Anisotropic Rabi model with a Kerr term: lowest level of a sector

A doublet (σz = ±1, σ₊ = σ₋† = |↑⟩⟨↓|) couples to an untruncated oscillator a. In units of a's quantum,
H = a†a + 1.5σz + 0.05a†²a² + 0.4(aσ₊ + a†σ₋) + 1.5(a†σ₊ + aσ₋).
Enclose the lowest energy E among the states that H connects to |0,↓⟩ (no quanta).

Bounds, which may include a small safety margin, are rounded outwards (lower ones down, upper ones up). Gaps, misses and percentage errors come from the printed numbers.

aσ₊ annihilates |0,↓⟩, and a†σ₊ and a†σ₋ alternately generate |0,↓⟩, |1,↑⟩, |2,↓⟩, |3,↑⟩, |4,↓⟩, …. In this chain d(n) = ⟨n|H|n⟩ and β(n) = ⟨n−1|H|n⟩², counting sites from 0.
|2j,↓⟩: d(2j) = 2j − 1.5 + 0.05(2j)(2j−1) = 0.2j² + 1.9j − 1.5, β(2j) = 0.16(2j).
|2j+1,↑⟩: d(2j+1) = (2j+1) + 1.5 + 0.05(2j+1)(2j) = 0.2j² + 2.1j + 2.5, β(2j+1) = 2.25(2j+1).
Thus d = −1.5, 2.5, 0.6, 4.8, 3.1, 7.5, 6, 10.6, … and β = 0, 2.25, 0.32, 6.75, 0.64, 11.25, 0.96, 15.75, ….

For any weight q > 0, a link can lower the energy by at most qψ(n)² + (β/q)ψ(n−1)², by a completed square. So H ≥ diag R, with R(n) = d(n) − q(n) − β(n+1)/q(n+1) and q(0) = 0. The weights q(2j) = 2j and q(2j+1) = 1.5(2j+1) give
R(2j) = 0.2j² + 1.9j − 1.5 − 2j − 1.5 = 0.2j² − 0.1j − 3,
R(2j+1) = 0.2j² + 2.1j + 2.5 − 1.5(2j+1) − 0.16 = 0.2j² − 0.9j + 0.84.
So R = −3, 0.84, −2.9, 0.14, −2.4, … and E ≥ R(0) = −3.

Now keep sites 0 to 4 exact. For the tail, q(2j) = 0.8(2j) and q(2j+1) = 1.5(2j+1) give
R(2j) = 0.2j² + 1.9j − 1.5 − 0.8(2j) − 1.5 = 0.2j² + 0.3j − 3,
R(2j+1) = 0.2j² + 2.1j + 2.5 − 1.5(2j+1) − 0.2 = 0.2j² − 0.9j + 0.8.
Beyond site 4, R(n) ≥ R(6) = −0.3 ≥ x = −2.022, so there the pivots of H − x, eliminated inwards by p(n) = d(n) − x − β(n+1)/p(n+1), are at least q(n). From q(5) = 7.5, rounding down:
p(4): 5.122 − 11.25/7.5 → 3.622
p(3): 6.822 − 0.64/3.622 → 6.645
p(2): 2.622 − 6.75/6.645 → 1.606
p(1): 4.522 − 0.32/1.606 → 4.322
p(0): 0.522 − 2.25/4.322 → 0.001
All are positive, so E ≥ −2.022. The state ψ = (50, −17, 6, −2) has Σψ² = 2829 and Σdψ² = −3750 + 722.5 + 21.6 + 19.2 = −2986.7, and the links subtract 2(850√2.25 + 102√0.32 + 12√6.75) ≥ 2727.7, so ⟨H⟩ ≤ (−2986.7 − 2727.7)/2829 ≤ −2.019.

The coupling lowers the level by S = d(0) − E ≈ 0.521. Each row is a separate certificate, whose pivots keep more digits than the worked ones.
last site kept | lower (pivots) | upper (chain cut there) | gap/S | time
1 | −2.50 (tail) | −1.99 | 0.98 | 3 ms
2 | −2.030 | −2.012 | 0.035 | 2 ms
3 | −2.02073 | −2.02033 | 7.7e-4 | 2 ms
4 | −2.02069 | −2.02057 | 2.3e-4 | 3 ms
6 | −2.02065340 | −2.02065310 | 5.8e-7 | 3 ms
7 | −2.0206533413 | −2.0206533367 | 8.8e-9 | 3 ms
(tail): set by the least R further out.

The bound −3 misses by 188% of S, of which 42% is ⟨R⟩ − R(0) and 58% the dropped squares. Uncertified, ⟨a†a⟩ ≈ 0.139 and ⟨σz⟩ ≈ −0.784.

Second-order perturbation theory about site 0 gives −1.5 − 2.25/4 ≈ −2.0625, which is too low by 8.0% of S. Fourth order adds (2.25/4²)(2.25/4 − 0.32/2.1) ≈ 0.0577, and the sum, −2.0048, is too high by 3.0% of S. Without the odd links (rotating-wave approximation) the lowest level is the unpaired |0,↓⟩, at −1.5, which is too high by 100% of S.

With the couplings scaled by λ, new round weights, and the miss and S taken from each row's upper bound:
λ | bound from the least R | E | its miss/S
0.25 | −1.5938 | [−1.5350, −1.5349] | 169%
0.5 | −1.875 | [−1.638, −1.637] | 174%
1.5 | −4.88 | [−2.64, −2.63] | 199%
2 | −6.00 | [−3.67, −3.66] | 108%
3 | −10.50 | [−6.96, −6.95] | 65%